Bounding H² instead of H: a cluster–Ising model on a star with three arms

Each site has a spin ½ with Pauli matrices X, Y, Z, and a string is a product of these. Enclose the lowest eigenvalue E₀ of
  (a) H = −X₁Z₂Z₃Z₄ − Z₁X₂ − Z₁X₃ − Z₁X₄ + 2Z₁Z₂ + 2Z₁Z₃ + 2Z₁Z₄
  (b) H = −X₁Z₂Z₃Z₄ − Z₁X₂ − Z₁X₃ − 2Z₁X₄ + 3X₁X₂ + 2X₁X₃ + 2X₁X₄
  (c) H = −X₁Z₂Z₃Z₄ − 2Z₁X₂ − 2Z₁X₃ − 2Z₁X₄ − 4Z₁Z₂ − 4Z₁Z₃ − 4Z₁Z₄

Bounds are rounded outwards (lower ones down, upper ones up). Percentages come from the rounded numbers as printed.

(a) A sum Σ aP of mutually anticommuting strings squares to Σ a², so it is at least −√(Σ a²). Splitting the terms into such groups,
  2Z₁Z₂ − X₁Z₂Z₃Z₄ ≥ −√(4 + 1) = −√5
  −Z₁X₃ + 2Z₁Z₃ ≥ −√(1 + 4) = −√5
  −Z₁X₄ + 2Z₁Z₄ ≥ −√(1 + 4) = −√5
  −Z₁X₂ ≥ −1
and E₀ ≥ −1 − 3√5 ≥ −7.7083.

In H², only commuting pairs leave cross terms:
  2(−X₁Z₂Z₃Z₄)(−Z₁X₂) = 2Y₁Y₂Z₃Z₄
  2(−X₁Z₂Z₃Z₄)(−Z₁X₃) = 2Y₁Z₂Y₃Z₄
  2(−X₁Z₂Z₃Z₄)(−Z₁X₄) = 2Y₁Z₂Z₃Y₄
  2(−Z₁X₂)(−Z₁X₃) = 2X₂X₃
  2(−Z₁X₂)(−Z₁X₄) = 2X₂X₄
  2(−Z₁X₂)(2Z₁Z₃) = −4X₂Z₃
  2(−Z₁X₂)(2Z₁Z₄) = −4X₂Z₄
  2(−Z₁X₃)(−Z₁X₄) = 2X₃X₄
  2(−Z₁X₃)(2Z₁Z₂) = −4Z₂X₃
  2(−Z₁X₃)(2Z₁Z₄) = −4X₃Z₄
  2(−Z₁X₄)(2Z₁Z₂) = −4Z₂X₄
  2(−Z₁X₄)(2Z₁Z₃) = −4Z₃X₄
  2(2Z₁Z₂)(2Z₁Z₃) = 8Z₂Z₃
  2(2Z₁Z₂)(2Z₁Z₄) = 8Z₂Z₄
  2(2Z₁Z₃)(2Z₁Z₄) = 8Z₃Z₄
So H² = 16 + 2Y₁Y₂Z₃Z₄ + 2Y₁Z₂Y₃Z₄ + 2Y₁Z₂Z₃Y₄ + 2X₂X₃ + 2X₂X₄ − 4X₂Z₃ − 4X₂Z₄ + 2X₃X₄ − 4Z₂X₃ − 4X₃Z₄ − 4Z₂X₄ − 4Z₃X₄ + 8Z₂Z₃ + 8Z₂Z₄ + 8Z₃Z₄.

Grouping again,
  −4Z₂X₃ + 8Z₂Z₃ + 2X₂X₄ − 4X₂Z₄ ≤ √(16 + 64 + 4 + 16) = 10
  −4X₂Z₃ + 8Z₂Z₄ + 2Y₁Z₂Z₃Y₄ ≤ √(16 + 64 + 4) = 2√21
  −4Z₂X₄ − 4X₃Z₄ + 8Z₃Z₄ + 2Y₁Z₂Y₃Z₄ ≤ √(16 + 16 + 64 + 4) = 10
  −4Z₃X₄ + 2Y₁Y₂Z₃Z₄ ≤ √(16 + 4) = 2√5
  2X₂X₃ + 2X₃X₄ ≤ 4 (term by term)
Thus H² ≤ 40 + 2√5 + 2√21 and E₀ ≥ −7.3238.

For an upper bound, start from the state with Z₁X₂ = Z₁X₃ = Z₁X₄ = X₁Z₂Z₃Z₄ = 1. With c = cos θ and s = sin θ, U = exp(iθG/2) has U†PU = cP + i·sPG if P anticommutes with G. Apply U in turn for
  G = Y₄, c₁ = 21/29, s₁ = −20/29
  G = Y₃, c₂ = 3/5, s₂ = −4/5
  G = Y₂, c₃ = 3/5, s₃ = −4/5
Only products of the fixed strings have nonzero means in the starting state, so ⟨X₁Z₂Z₃Z₄⟩ = c₁c₂c₃ = 189/725, ⟨Z₁X₂⟩ = c₃ = 3/5, ⟨Z₁X₃⟩ = c₂ = 3/5, ⟨Z₁X₄⟩ = c₁ = 21/29, ⟨Z₁Z₂⟩ = s₃ = −4/5, ⟨Z₁Z₃⟩ = s₂ = −4/5, ⟨Z₁Z₄⟩ = s₁ = −20/29. This gives ⟨H⟩ = −189/725 − 3/5 − 3/5 − 21/29 + 2·(−4/5) + 2·(−4/5) + 2·(−20/29) = −4904/725 ≤ −6.7641.

Hence −7.3238 ≤ E₀ ≤ −6.7641, a gap of 8.3% of the trial energy's depth below the spectrum's mean (at 0). Numerically (uncertified) E₀ ≈ −6.8990, so the lower bound has 76% of the slack.

(b) Grouping the terms,
  3X₁X₂ − 2Z₁X₄ ≥ −√(9 + 4) = −√13
  2X₁X₃ − Z₁X₃ ≥ −√(4 + 1) = −√5
  2X₁X₄ − X₁Z₂Z₃Z₄ ≥ −√(4 + 1) = −√5
  −Z₁X₂ ≥ −1
and E₀ ≥ −1 − 2√5 − √13 ≥ −9.0777.

The cross terms are
  2(−X₁Z₂Z₃Z₄)(−Z₁X₂) = 2Y₁Y₂Z₃Z₄
  2(−X₁Z₂Z₃Z₄)(−Z₁X₃) = 2Y₁Z₂Y₃Z₄
  2(−X₁Z₂Z₃Z₄)(−2Z₁X₄) = 4Y₁Z₂Z₃Y₄
  2(−Z₁X₂)(−Z₁X₃) = 2X₂X₃
  2(−Z₁X₂)(−2Z₁X₄) = 4X₂X₄
  2(−Z₁X₃)(−2Z₁X₄) = 4X₃X₄
  2(3X₁X₂)(2X₁X₃) = 12X₂X₃
  2(3X₁X₂)(2X₁X₄) = 12X₂X₄
  2(2X₁X₃)(2X₁X₄) = 8X₃X₄
So H² = 24 + 2Y₁Y₂Z₃Z₄ + 2Y₁Z₂Y₃Z₄ + 4Y₁Z₂Z₃Y₄ + 14X₂X₃ + 16X₂X₄ + 12X₃X₄.

Grouping again,
  14X₂X₃ + 16X₂X₄ + 12X₃X₄ + 2Y₁Y₂Z₃Z₄ + 2Y₁Z₂Y₃Z₄ + 4Y₁Z₂Z₃Y₄ ≤ 50 (term by term)
Thus H² ≤ 74 and E₀ ≥ −√74 ≥ −8.6024.

For an upper bound, start from the state with Z₁X₂ = Z₁X₃ = Z₁X₄ = X₁Z₂Z₃Z₄ = 1. Apply U for
  G = Y₁, c₁ = 3/5, s₁ = 4/5
Then ⟨X₁Z₂Z₃Z₄⟩ = ⟨Z₁X₂⟩ = ⟨Z₁X₃⟩ = ⟨Z₁X₄⟩ = c₁ = 3/5, ⟨X₁X₂⟩ = ⟨X₁X₃⟩ = ⟨X₁X₄⟩ = −s₁ = −4/5. This gives ⟨H⟩ = −3/5 − 3/5 − 3/5 − 2·(3/5) + 3·(−4/5) + 2·(−4/5) + 2·(−4/5) = −43/5 = −8.6.

Hence −8.6024 ≤ E₀ ≤ −8.6, a gap of 0.028% of the trial energy's depth below the spectrum's mean (at 0). Numerically E₀ ≈ −8.60233, so the upper bound has all of the slack, but for rounding.

(c) Grouping the terms,
  −2Z₁X₂ − 4Z₁Z₂ ≥ −√(4 + 16) = −2√5
  −2Z₁X₃ − 4Z₁Z₃ ≥ −√(4 + 16) = −2√5
  −2Z₁X₄ − 4Z₁Z₄ ≥ −√(4 + 16) = −2√5
  −X₁Z₂Z₃Z₄ ≥ −1
and E₀ ≥ −1 − 6√5 ≥ −14.4165.

The cross terms are
  2(−X₁Z₂Z₃Z₄)(−2Z₁X₂) = 4Y₁Y₂Z₃Z₄
  2(−X₁Z₂Z₃Z₄)(−2Z₁X₃) = 4Y₁Z₂Y₃Z₄
  2(−X₁Z₂Z₃Z₄)(−2Z₁X₄) = 4Y₁Z₂Z₃Y₄
  2(−2Z₁X₂)(−2Z₁X₃) = 8X₂X₃
  2(−2Z₁X₂)(−2Z₁X₄) = 8X₂X₄
  2(−2Z₁X₂)(−4Z₁Z₃) = 16X₂Z₃
  2(−2Z₁X₂)(−4Z₁Z₄) = 16X₂Z₄
  2(−2Z₁X₃)(−2Z₁X₄) = 8X₃X₄
  2(−2Z₁X₃)(−4Z₁Z₂) = 16Z₂X₃
  2(−2Z₁X₃)(−4Z₁Z₄) = 16X₃Z₄
  2(−2Z₁X₄)(−4Z₁Z₂) = 16Z₂X₄
  2(−2Z₁X₄)(−4Z₁Z₃) = 16Z₃X₄
  2(−4Z₁Z₂)(−4Z₁Z₃) = 32Z₂Z₃
  2(−4Z₁Z₂)(−4Z₁Z₄) = 32Z₂Z₄
  2(−4Z₁Z₃)(−4Z₁Z₄) = 32Z₃Z₄
So H² = 61 + 4Y₁Y₂Z₃Z₄ + 4Y₁Z₂Y₃Z₄ + 4Y₁Z₂Z₃Y₄ + 8X₂X₃ + 8X₂X₄ + 16X₂Z₃ + 16X₂Z₄ + 8X₃X₄ + 16Z₂X₃ + 16X₃Z₄ + 16Z₂X₄ + 16Z₃X₄ + 32Z₂Z₃ + 32Z₂Z₄ + 32Z₃Z₄.

Grouping again,
  8X₂X₃ + 16Z₂X₃ ≤ √(64 + 256) = 8√5
  16X₂Z₃ + 32Z₂Z₃ + 4Y₁Y₂Z₃Z₄ ≤ √(256 + 1024 + 16) = 36
  8X₂X₄ + 16Z₂X₄ + 16X₃Z₄ + 32Z₃Z₄ ≤ √(64 + 256 + 256 + 1024) = 40
  8X₃X₄ + 16Z₃X₄ + 16X₂Z₄ + 32Z₂Z₄ ≤ √(64 + 256 + 256 + 1024) = 40
  4Y₁Z₂Y₃Z₄ + 4Y₁Z₂Z₃Y₄ ≤ 8 (term by term)
Thus H² ≤ 185 + 8√5 and E₀ ≥ −14.2439.

For an upper bound, take these blocks side by side (unnormalized, with Z = 1 on ↑):
  |↑⟩ on site 1, with ⟨X₁⟩ = 0, ⟨Z₁⟩ = 1
  4|↑⟩ + |↓⟩ on site 2, with ⟨X₂⟩ = 8/17, ⟨Z₂⟩ = 15/17
  4|↑⟩ + |↓⟩ on site 3, with ⟨X₃⟩ = 8/17, ⟨Z₃⟩ = 15/17
  4|↑⟩ + |↓⟩ on site 4, with ⟨X₄⟩ = 8/17, ⟨Z₄⟩ = 15/17
A term's mean is the product of its parts' means in the blocks. This gives ⟨H⟩ = −2·(8/17) − 2·(8/17) − 2·(8/17) − 4·(15/17) − 4·(15/17) − 4·(15/17) = −228/17 ≤ −13.4117.

Hence −14.2439 ≤ E₀ ≤ −13.4117, a gap of 6.2% of the trial energy's depth below the spectrum's mean (at 0). Numerically E₀ ≈ −13.5569, so the lower bound has 83% of the slack.